Choosing N-representability conditions beyond P, Q and G: 8 electrons in 6 orbitals of [O=CH···H···N=CH₂]⁻ with H1 1.50 Å from C2 and 1.14 Å from N

The reacting complex [O=CH···H···N=CH₂]⁻, with H1 1.50 Å from C2 and 1.14 Å from N, in a straight line. It lies in the xy plane. Bond lengths in Å: C2–O 1.19. We keep 8 electrons in 6 delocalized RHF/cc-pVDZ orbitals, named by their main parts, and freeze the other 24. Filled in the mean field: 1 = σ(H1–N) + σ(H1–C2), 2 = σ(H1–N) − σ(H1–C2) − p(O), 3 = πz(C2–O), 4 = σ(H1–N) − σ(H1–C2) + p(O). Empty: 5 = πz*(C2–O), 6 = σ*(C2–H1–N).

H = Σ h_pq E_pq + ½ Σ (pq|rs)(E_pq E_rs − δ_qr E_ps), where E_pq = a_p†a_q + b_p†b_q, and a and b annihilate up and down electrons. Our bounds are for this finite model, defined by these rounded integrals, with h_pq = h_qp, (pq|rs) = (qp|rs) = (rs|pq) and all others zero. Repulsion integrals under 10 were replaced by their mean field. All energies are in millihartree.
h11 = −2870, h22 = −3084, h33 = −3137, h44 = −2777, h55 = −2706, h66 = −2014, h12 = 183, h14 = 140, h16 = 122, h24 = 197, h26 = 102, h35 = 184, h46 = 174
(11|11) = 597, (11|22) = 318, (11|33) = 241, (11|44) = 384, (11|55) = 291, (11|66) = 588, (22|22) = 512, (22|33) = 498, (22|44) = 434, (22|55) = 451, (22|66) = 334, (33|33) = 595, (33|44) = 409, (33|55) = 516, (33|66) = 267, (44|44) = 450, (44|55) = 441, (44|66) = 407, (55|55) = 564, (55|66) = 330, (66|66) = 632
(12|12) = 74, (14|14) = 88, (15|15) = 11, (16|16) = 121, (23|23) = 23, (24|24) = 153, (25|25) = 19, (26|26) = 38, (34|34) = 17, (35|35) = 143, (45|45) = 37, (46|46) = 69, (56|56) = 11
(11|12) = 91, (11|14) = 40, (11|16) = −27, (11|24) = 114, (11|26) = 14, (11|35) = 41, (11|46) = 64, (22|12) = −53, (22|14) = −13, (22|24) = −105, (22|35) = −76, (22|46) = −48, (33|12) = −79, (33|14) = −33, (33|24) = −127, (33|26) = −21, (33|35) = −104, (33|46) = −70, (44|12) = −40, (44|14) = −49, (44|26) = −27, (44|46) = −48, (55|12) = −82, (55|14) = −75, (55|24) = −32, (55|26) = −52, (55|35) = 11, (55|46) = −91, (66|12) = 63, (66|16) = −62, (66|24) = 111, (66|35) = 51, (66|46) = 46
(12|14) = 66, (12|16) = 13, (12|24) = 39, (12|26) = 36, (12|46) = 62, (13|45) = −11, (14|16) = 36, (14|24) = −18, (14|26) = 50, (14|35) = −38, (14|46) = 59, (15|25) = −12, (15|34) = −10, (15|45) = −17, (16|24) = 13, (16|26) = 26, (23|45) = 18, (24|26) = −17, (24|35) = 108, (24|46) = 19, (25|34) = 17, (25|45) = 13, (26|35) = −32, (26|46) = 41, (34|45) = 10, (35|46) = −11, (45|56) = −18

How cheaply can we bound the energy E of the lowest singlet to within 0.1? The variational 2-RDM (two-electron reduced density matrix) lower bound, or bootstrap, is a semidefinite program. Its unknowns are the one- and two-body moments (expectation values), and it minimizes ⟨H⟩ under conditions that the true state meets. The moments that it finds, the minimizer, need not be those of any state. They can be taken real, and averaged over spin rotations and the changes of orbitals' signs that leave H unchanged. We start with the sum rules ⟨N⟩ = 8, ⟨E_pq N⟩ = 8⟨E_pq⟩ and ⟨S²⟩ = 0, and with ⟨O†O⟩ ≥ 0 for every O that removes two electrons (the P condition), adds two (Q) or moves one (G). At each step we try further conditions, going on to larger ones, up to a limit, if none gains much. We shortlist them by their results, and from that list keep the cheapest that meets the target, or else the cheapest that gains at least two thirds as much as the best.

For orbital 1, say, α1 = a1†a1, β1 = b1†b1, α1′ = 1 − α1, n1 = E11, m1 = 2 − n1, S1 is its spin, and z1, s1 and d1 project on zero, single and double occupation. A configuration lists the number of electrons in each orbital. The upper bound comes from a trial state, here the lowest singlet eigenvector, at −13196.794. Its main configurations, with their weights rounded down, are 222200 96.2%, 220220 2.3%, 222020 0.29%, 022202 0.27%, 221210 0.17%, 222002 0.15%. Numbers are computed in floating point unless they are called proved. Proved bounds are rounded outwards. Unproved energies and gains can be off by 1 in their last digit, as we round them so that they add up. Working uses the printed numbers, an expectation value given without working uses the unrounded moments, and a 0 may be a small number rounded.

Step 1. P, Q and G give −13199.048, which leaves a gap of 2.254. We show a few of the moments, rounded, in units of 10⁻⁵. We mostly pick ones that differ a lot from the trial state's, or that a test below depends on.
moment | meaning | trial state | minimizer
d6 | σ*(C2–H1–N) doubly occupied | 616 | 736
m1m4 | holes in orbital 1 times holes in orbital 4 | 62 | 704
m1n5 | holes in orbital 1 times electrons in πz*(C2–O) | 186 | 1128
n5n6 | electrons in πz*(C2–O) times electrons in σ*(C2–H1–N) | 250 | 1815
E42 | an electron from orbital 2 to orbital 4 | −496 | −592
E61² | a pair from orbital 1 to σ*(C2–H1–N) | −10554 | −11795
E64E35 | electrons from orbital 4 to σ*(C2–H1–N) and from πz*(C2–O) to πz(C2–O) | −640 | −1098
Against the trial state, the minimizer changes the terms of H that move no electrons by +3.86. Among the others, it saves most on moving a pair from orbital 1 to σ*(C2–H1–N) (−1.50), then an electron from orbital 2 to orbital 4 (−0.73), then two electrons from orbital 2 and πz(C2–O) to πz*(C2–O) and σ*(C2–H1–N) (−0.71).
With K = n5 + n6 electrons excited, ⟨K(K − 1)⟩/⟨K⟩ would be 1 for double excitations alone. It is 1.00 in the trial state and 1.37 in the minimizer, whose excitations come in larger bunches.

To find the numbered tests, we scan thousands of simple inequalities at the minimizer, and pick a few that it breaks, favouring short ones with a large estimated gain. For contrast, we sometimes add one that it meets.

Erdahl's T2 condition is ⟨O†O + OO†⟩ ≥ 0 for any sum O of products of a creator followed by two annihilators. The three-body terms cancel.
(1) This tests the amplitude for moving two electrons from orbital 4 and πz*(C2–O) to πz(C2–O) and σ*(C2–H1–N) with the T2 operators u = E64a6, v = n6a4 and w = E53a6, writing (u,v) for ⟨u†v + vu†⟩.
(u,u) = ⟨n6 − d6 − 2 S4·S6⟩ = 1561 − 736 − 2(19) = 787
(v,v) = ⟨n6 + 2 d6⟩ = 1561 + 2(736) = 3033
(w,w) = ⟨n6 + ½ m3n5 − ½ m3n6 − ½ n5n6 − 2 S3·S5⟩ = 1561 + ½(10000) − ½(667) − ½(1815) − 2(−277) = 5874
(u,v) = ⟨−½ n6 − d6⟩ = −½(1561) − 736 = −1516.5
(u,w) = ⟨E64E35⟩ = −1098
(v,w) = ⟨−½ E64E35⟩ = −½(−1098) = 549
For O = 8u + 4v + w, (O,O) = 64(787) + 16(3033) + 5874 + 64(−1516.5) + 16(−1098) + 8(549) = −5462, which is impossible. The trial state gives 10369.

(2) An orbital that is empty or doubly occupied acts as a spin ½ (Anderson's pseudospin), which adding a pair flips. W = ¼[(n1 − 1)(n4 − 1) + (E14² + E41²)] is a product of the pseudospins of orbitals 1 and 4. It is ¼ or −¾ if neither is singly occupied, and otherwise 0. So W ≤ ¼(1 − s4).
⟨¼(1 − s4) − W⟩ = ⟨¼ m1 + ½ z4 − ¼ m1m4 − ½ E41²⟩ = ¼(885) + ½(545) − ¼(704) − ½(492) ≈ 72, so it holds. The trial state gives 142.

(3) This tests the amplitude for moving two electrons from orbital 2 and πz*(C2–O) to πz(C2–O) and σ*(C2–H1–N) with the T2 operators u = b6†a3a6, v = b6†a2a5 and w = b6†a4a5.
(u,u) = ⟨α3α6β6′ + α3′α6′β6⟩ = ⟨½ n6 − d6 + ⅔ S3·S6⟩ = ½(1561) − 736 + ⅔(13) ≈ 53
(v,v) = ⟨α2α5β6′ + α2′α5′β6⟩ = ⟨½ n5 − ¼ m2n5 + ¼ m2n6 − ¼ n5n6 + ⅓ S2·S5 + ⅓ S2·S6 + ⅓ S5·S6⟩ = ½(6411) − ¼(710) + ¼(977) − ¼(1815) + ⅓(−40) + ⅓(−63) + ⅓(−25) ≈ 2776
(w,w) = ⟨α4α5β6′ + α4′α5′β6⟩ = ⟨½ n5 − ¼ m4n5 + ¼ m4n6 − ¼ n5n6 + ⅓ S4·S5 + ⅓ S4·S6 + ⅓ S5·S6⟩ = ½(6411) − ¼(2234) + ¼(1564) − ¼(1815) + ⅓(−40) + ⅓(19) + ⅓(−25) ≈ 2569
(u,v) = ⟨a3†a6†a5a2⟩ = ⟨⅙ E32E65 − ⅙ E62E35⟩ = ⅙(798) − ⅙(−1572) = 395
(u,w) = ⟨a3†a6†a5a4⟩ = ⟨⅙ E34E65 − ⅙ E64E35⟩ = ⅙(725) − ⅙(−1098) ≈ 304
(v,w) = ⟨a4†a2α5 − a4†a2β6⟩ = ⟨⅙ E42n5 − ⅓ E42n6 − ⅙ E52E45 − ⅙ E62E46⟩ = ⅙(−845) − ⅓(−1031) − ⅙(422) − ⅙(539) ≈ 43
For O = 8u − v − w, (O,O) = 64(53) + 2776 + 2569 − 16(395) − 16(304) + 2(43) = −2361, which is impossible. The trial state gives 3551. Mixing in 2361/5912 ≈ 40% of the trial state would repair it, so alone it can close at most that much of the gap.

T1 is like T2, but for products of three annihilators. T2′ extends T2 by letting each of its two squares add its own single annihilators, on any of the same orbitals, to O. Braces limit O to some orbitals. Three sets in braces give the orbitals for each of O's three factors. Doublet or quartet limits O to that spin. We can ask that a few orbitals have a positive reduced density matrix, with only the electron numbers and spins that the other orbitals can complete. Its higher moments are new unknowns, shared with any other condition on those orbitals.
A condition's cost is its number of Lagrange multipliers: one for an equation or inequality, and r(r + 1)/2 for each spin block with r rows, which makes 2034 for P, Q and G. Its least eigenvalue is that of its matrix at the current minimizer, in the moments' units, with a row for each distinct product of operators. Its gain is the rise in the bound when we add it and solve again. A density matrix has a row for each allowed state. Higher moments are chosen to make the least eigenvalue as large as possible, even where kept conditions share them.
To search for good orbitals for a type of condition, we estimate the gains of many choices, solve with up to three of the most promising, and list the best. Other candidates may just take the orbitals of a numbered test. In all we solve with 12 conditions, and list 8.
condition | cost | least eigenvalue | gain
(3) alone | 1 | – | 0.029
density matrix of {1,4} | 15 | 6.6 | 0.000
T2 on {3,5} | 39 | −12 | 0.010
T2 on {5,6}†{6}{3,4} | 46 | −58 | 0.040
T2′ on {4,6}†{2}{6} | 58 | −12 | 0.009
doublet T1 on {6}{1,2,4}{1,2,6} | 66 | −67 | 0.132
density matrices of {1,3,4} and {1,4,5} | 182 | −23 | 0.496
T1 on {1,2,4,6} | 220 | −167 | 0.693
We keep the density matrices of {1,3,4} and {1,4,5}, and the gap falls to 1.758.

Step 2. The unit is now 10⁻⁴.
moment | meaning | trial state | minimizer
m1m2 | holes in orbital 1 times holes in orbital 2 | 5 | 45
m1n5 | holes in orbital 1 times electrons in πz*(C2–O) | 19 | 97
m2n6 | holes in orbital 2 times electrons in σ*(C2–H1–N) | 54 | 103
n5n6 | electrons in πz*(C2–O) times electrons in σ*(C2–H1–N) | 25 | 151
E42 | an electron from orbital 2 to orbital 4 | −50 | −53
⟨K(K − 1)⟩/⟨K⟩ is 1.31, against 1.00 in the trial state.

(4) This tests the amplitude for moving a pair from orbital 1 to σ*(C2–H1–N) with the T2 operators u = b1†a2a6 and v = b6†a1a2.
(u,u) = ⟨β1′α2α6 + β1α2′α6′⟩ = ⟨½ m2 − ¼ m1m2 + ¼ m1n6 − ¼ m2n6 + ⅓ S1·S2 + ⅓ S1·S6 + ⅓ S2·S6⟩ = ½(59) − ¼(45) + ¼(149) − ¼(103) + ⅓(−5) + ⅓(0) + ⅓(−6) ≈ 26.1
(v,v) = ⟨α1α2β6′ + α1′α2′β6⟩ = ⟨1 − ½ m1 − ½ m2 − ½ n6 + ¼ m1m2 + ¼ m1n6 + ¼ m2n6 + ⅓ S1·S2 + ⅓ S1·S6 + ⅓ S2·S6⟩ = 10000 − ½(83) − ½(59) − ½(152) + ¼(45) + ¼(149) + ¼(103) + ⅓(−5) + ⅓(0) + ⅓(−6) ≈ 9924
(u,v) = ⟨a6†b6†b1a1⟩ = ⟨½ E61²⟩ = ½(−1124) = −562
For O = 18u + v, (O,O) = 324(26.1) + 9924 + 36(−562) ≈ −1852, which is impossible. The trial state gives 844.

We solve with 15 conditions, and list 7.
condition | cost | least eigenvalue | gain
T1 on {1,2,3} | 37 | 9672 | 0.000
T2 on {3,5} | 39 | −1.0 | 0.007
density matrix of {1,2,6} | 91 | −1.2 | 0.249
(4) for every choice of orbitals | 120 | – | 0.069
T1 on {1,6}{1,2,4}{2,4,6} | 181 | −12 | 0.392
doublet T1 on {6}{1,2,4,5}{1,2,4,5,6} | 210 | −19 | 0.472
T1 on {1,2,4,6} | 220 | −15 | 0.533
We keep T1 on {1,6}{1,2,4}{2,4,6}, and the gap falls to 1.366.

Step 3. The unit is now 10⁻⁵.
moment | meaning | trial state | minimizer
m1m2 | holes in orbital 1 times holes in orbital 2 | 55 | 380
m1n5 | holes in orbital 1 times electrons in πz*(C2–O) | 186 | 801
m2n6 | holes in orbital 2 times electrons in σ*(C2–H1–N) | 544 | 990
n5n6 | electrons in πz*(C2–O) times electrons in σ*(C2–H1–N) | 250 | 1373
E42 | an electron from orbital 2 to orbital 4 | −496 | −503
⟨K(K − 1)⟩/⟨K⟩ is 1.29, against 1.00 in the trial state.

(5) Let T = S1 + S2 + S4, the spin of orbitals 1, 2 and 4, and X = s2 − s1 − s4. If just 2 is singly occupied, X = 1 and a spin is left over, so T² ≥ ¾. Otherwise X ≤ 0. So T² ≥ ¾X.
⟨T² − ¾X⟩ = ⟨(3/2) s1 + (3/2) s4 + 2 S1·S2 + 2 S1·S4 + 2 S2·S4⟩ = (3/2)(95) + (3/2)(213) + 2(−45) + 2(−32) + 2(−137) = 34, so it holds. The trial state gives 141.

(6) This tests the amplitude for moving a pair from orbital 1 to σ*(C2–H1–N) with the T2 operators u = E16a2 and v = E61a2.
(u,u) = ⟨m2 − ½ m1m2 + ½ m1n6 − ½ m2n6 − 2 S1·S6⟩ = 544 − ½(380) + ½(1382) − ½(990) − 2(−1) = 552
(v,v) = ⟨2 − m1 − m2 − n6 + ½ m1m2 + ½ m1n6 + ½ m2n6 − 2 S1·S6⟩ = 200000 − 753 − 544 − 1471 + ½(380) + ½(1382) + ½(990) − 2(−1) = 198610
(u,v) = ⟨E61²⟩ = −10899
For O = 18u + v, (O,O) = 324(552) + 198610 + 36(−10899) = −14906, which is impossible. The trial state gives 54199.

We solve with 14 conditions, and list 8.
condition | cost | least eigenvalue | gain
density matrix of {1,2,6} | 91 | −10 | 0.258
density matrix of {1,2,4} | 91 | −3.6 | 0.139
doublet T1 on {6}{1,2,3,4}{1,3,4,6} | 190 | −84 | 0.153
T1 on {6}{1,2,3,4}{1,3,4,6} | 211 | −84 | 0.153
T1 on {1,2,4,6} | 220 | −97 | 0.141
T2′ on {1,4}†{1,2}{1,4} | 231 | −24 | 0.071
density matrices of {1,2,4}, {1,2,6} and {2,4,6} | 273 | −10 | 0.373
quartet T2 on {2,4,6}†{3,5}{1,2,4,5,6} | 378 | −157 | 0.609
We keep quartet T2 on {2,4,6}†{3,5}{1,2,4,5,6}, and the gap falls to 0.757.

Step 4. The unit is now 10⁻⁴.
moment | meaning | trial state | minimizer
m1m2 | holes in orbital 1 times holes in orbital 2 | 5 | 20
m2n6 | holes in orbital 2 times electrons in σ*(C2–H1–N) | 54 | 75
m3n6 | holes in πz(C2–O) times electrons in σ*(C2–H1–N) | 24 | 66
n5n6 | electrons in πz*(C2–O) times electrons in σ*(C2–H1–N) | 25 | 95
E42 | an electron from orbital 2 to orbital 4 | −50 | −48
Against the trial state, the minimizer changes the terms of H that move no electrons by +1.91. Among the others, it saves most on moving an electron from orbital 2 to orbital 4 (−0.44), then two electrons from orbitals 1 and 2 to πz*(C2–O) (−0.34), then two electrons from orbital 2 and πz(C2–O) to πz*(C2–O) and σ*(C2–H1–N) (−0.31).
⟨K(K − 1)⟩/⟨K⟩ is 1.18, against 1.00 in the trial state.

(7) This tests the amplitude for moving a pair from orbital 1 to σ*(C2–H1–N) with the T2 operators u = b1†a2a6, v = b4†a4a6, w = b4†a2a6 and x = b6†a1a2.
(u,u) = ⟨β1′α2α6 + β1α2′α6′⟩ = ⟨½ m2 − ¼ m1m2 + ¼ m1n6 − ¼ m2n6 + ⅓ S1·S2 + ⅓ S1·S6 + ⅓ S2·S6⟩ = 27
(v,v) = ⟨α4β4′α6 + α4′β4α6′⟩ = ⟨½ m4 − z4 + ⅔ S4·S6⟩ = 9
(w,w) = ⟨α2β4′α6 + α2′β4α6′⟩ = ⟨½ m2 − ¼ m2m4 − ¼ m2n6 + ¼ m4n6 + ⅓ S2·S4 + ⅓ S2·S6 + ⅓ S4·S6⟩ = 18
(x,x) = ⟨α1α2β6′ + α1′α2′β6⟩ = ⟨1 − ½ m1 − ½ m2 − ½ n6 + ¼ m1m2 + ¼ m1n6 + ¼ m2n6 + ⅓ S1·S2 + ⅓ S1·S6 + ⅓ S2·S6⟩ = 9916
(u,v) = ⟨−a2†b4†b1a4⟩ = ⟨⅙ E21m4 − ⅓ E24E41⟩ = 2
(u,w) = ⟨b4†b1α2′ − b4†b1α6⟩ = ⟨⅓ E41m2 − ⅓ E41n6 − ⅙ E42E21 − ⅙ E61E46⟩ = 1
(u,x) = ⟨a6†b6†b1a1⟩ = ⟨½ E61²⟩ = −539
(v,w) = ⟨−a4†a2 + a4†a2β4′ + a4†a2α6⟩ = ⟨−½ E42 + ½ m4E42 + ⅙ E42n6 − ⅙ E62E46⟩ = −10
(v,x) = 0
(w,x) = ⟨a6†b6†b4a1⟩ = ⟨½ E61E64⟩ = 0
For O = 19u − 6v − 4w + x, (O,O) = 361(27) + 36(9) + 16(18) + 9916 − 228(2) − 152(1) + 38(−539) + 48(−10) − 12(0) − 8(0) = −1295, which is impossible. The trial state gives 629.

We solve with 27 conditions, and list 12.
condition | cost | least eigenvalue | gain
T1 on {1,2,4,6} | 220 | −2.9 | 0.025
density matrices of {1,2,4}, {1,2,6} and {3,5,6} | 273 | −0.42 | 0.130
T2 on {1,4,6}†{1,6}{2,4} | 378 | −4.0 | 0.053
T2′ on {3,5}†{3,5}{4,5,6} | 520 | −5.4 | 0.018
T2′ on {1,2,6} | 606 | −2.8 | 0.025
T1 on {1,2,3,4,6} | 875 | −3.4 | 0.051
T2 on {1,3,5}†{5,6}{2,3,4,5} | 1266 | −8.0 | 0.039
T2′ on {3,5}†{3,5,6}{2,3,4,5} | 1446 | −10 | 0.057
all of T1 | 2695 | −18 | 0.295
quartet T2 on {1,2,3,4,5}†{1,3,4,5,6}{2,3,4,5,6} | 2850 | −11 | 0.447
T2′ on {1,2,4,6} | 2928 | −8.7 | 0.180
T2′ on {1,2,3,4,5,6}†{4,5}{3,5,6} | 3546 | −6.9 | 0.093
We keep quartet T2 on {1,2,3,4,5}†{1,3,4,5,6}{2,3,4,5,6}, and the gap falls to 0.310.

Step 5.
moment | meaning | trial state | minimizer
m1n5 | holes in orbital 1 times electrons in πz*(C2–O) | 19 | 33
m3n6 | holes in πz(C2–O) times electrons in σ*(C2–H1–N) | 24 | 38
n5n6 | electrons in πz*(C2–O) times electrons in σ*(C2–H1–N) | 25 | 48
E53² | a pair from πz(C2–O) to πz*(C2–O) | −3017 | −3027
E62E53 | electrons from orbital 2 to σ*(C2–H1–N) and from πz(C2–O) to πz*(C2–O) | 696 | 733

condition | cost | least eigenvalue | gain
density matrices of {1,2,3}, {1,2,4}, {1,2,6} and {2,4,6} | 364 | −0.09 | 0.008
density matrices of {1,2,4,6} and {2,3,5,6} | 1014 | −0.20 | 0.141
doublet T1 | 2485 | −3.6 | 0.064
all of T1 | 2695 | −3.6 | 0.064
T2 on {1,2,3,4,5,6}†{3,5,6}{2,3,4,5} | 8745 | −3.1 | 0.066
We keep the density matrices of {1,2,4,6} and {2,3,5,6}, and the gap falls to 0.169.

Step 6. The unit is now 10⁻⁵.
moment | meaning | trial state | minimizer
m4 | holes in orbital 4 | 1134 | 1158
n5 | electrons in πz*(C2–O) | 5864 | 5912
n6 | electrons in σ*(C2–H1–N) | 1411 | 1439
E53² | a pair from πz(C2–O) to πz*(C2–O) | −30169 | −30236
E62E53 | electrons from orbital 2 to σ*(C2–H1–N) and from πz(C2–O) to πz*(C2–O) | 6956 | 7138

condition | cost | least eigenvalue | gain
density matrices of {1,2,3}, {1,2,5}, {1,3,5} and {1,3,6} | 364 | 0.04 | 0.000
all of T1 | 2695 | −5.7 | 0.009
quartet T2 on {1,2,4,5,6}†{1,3,4,5,6}{2,3,4,5,6} | 2850 | −5.8 | 0.018
T2 on {1,2,3,4,5,6}†{3,5,6}{2,3,4,5} | 8745 | −16 | 0.041
all of T2′ | 30201 | −39 | 0.163
We keep all of T2′, and the gap falls to 0.006.

These six additions cost 34806, and meet the target. Leaving out each addition in turn would lose 0.000, 0.000, 0.000, 0.000, 0.001 and 0.163. So quartet T2 on {1,2,3,4,5}†{1,3,4,5,6}{2,3,4,5,6}, the costliest that the target can spare, could now be dropped, which would save 2850 and leave a gap of 0.006. For comparison, P, Q and G would leave 0.649 with all of T1 at a cost of 2695, or 0.007 with all of T2′ at a cost of 30201.

For the conditions that we kept, the Lagrange multipliers write H as a constant plus terms with nonnegative expectation values (a sum-of-squares certificate, too long to print). Rounding them and the trial state, checking in exact arithmetic and rounding the result outwards proves −13196.801 ≤ E ≤ −13196.794.
Evaluating the certificate in the trial state shows where the remaining gap is, rounded so as to add up: 0.006 in all of T2′. The other conditions have under 0.001 each.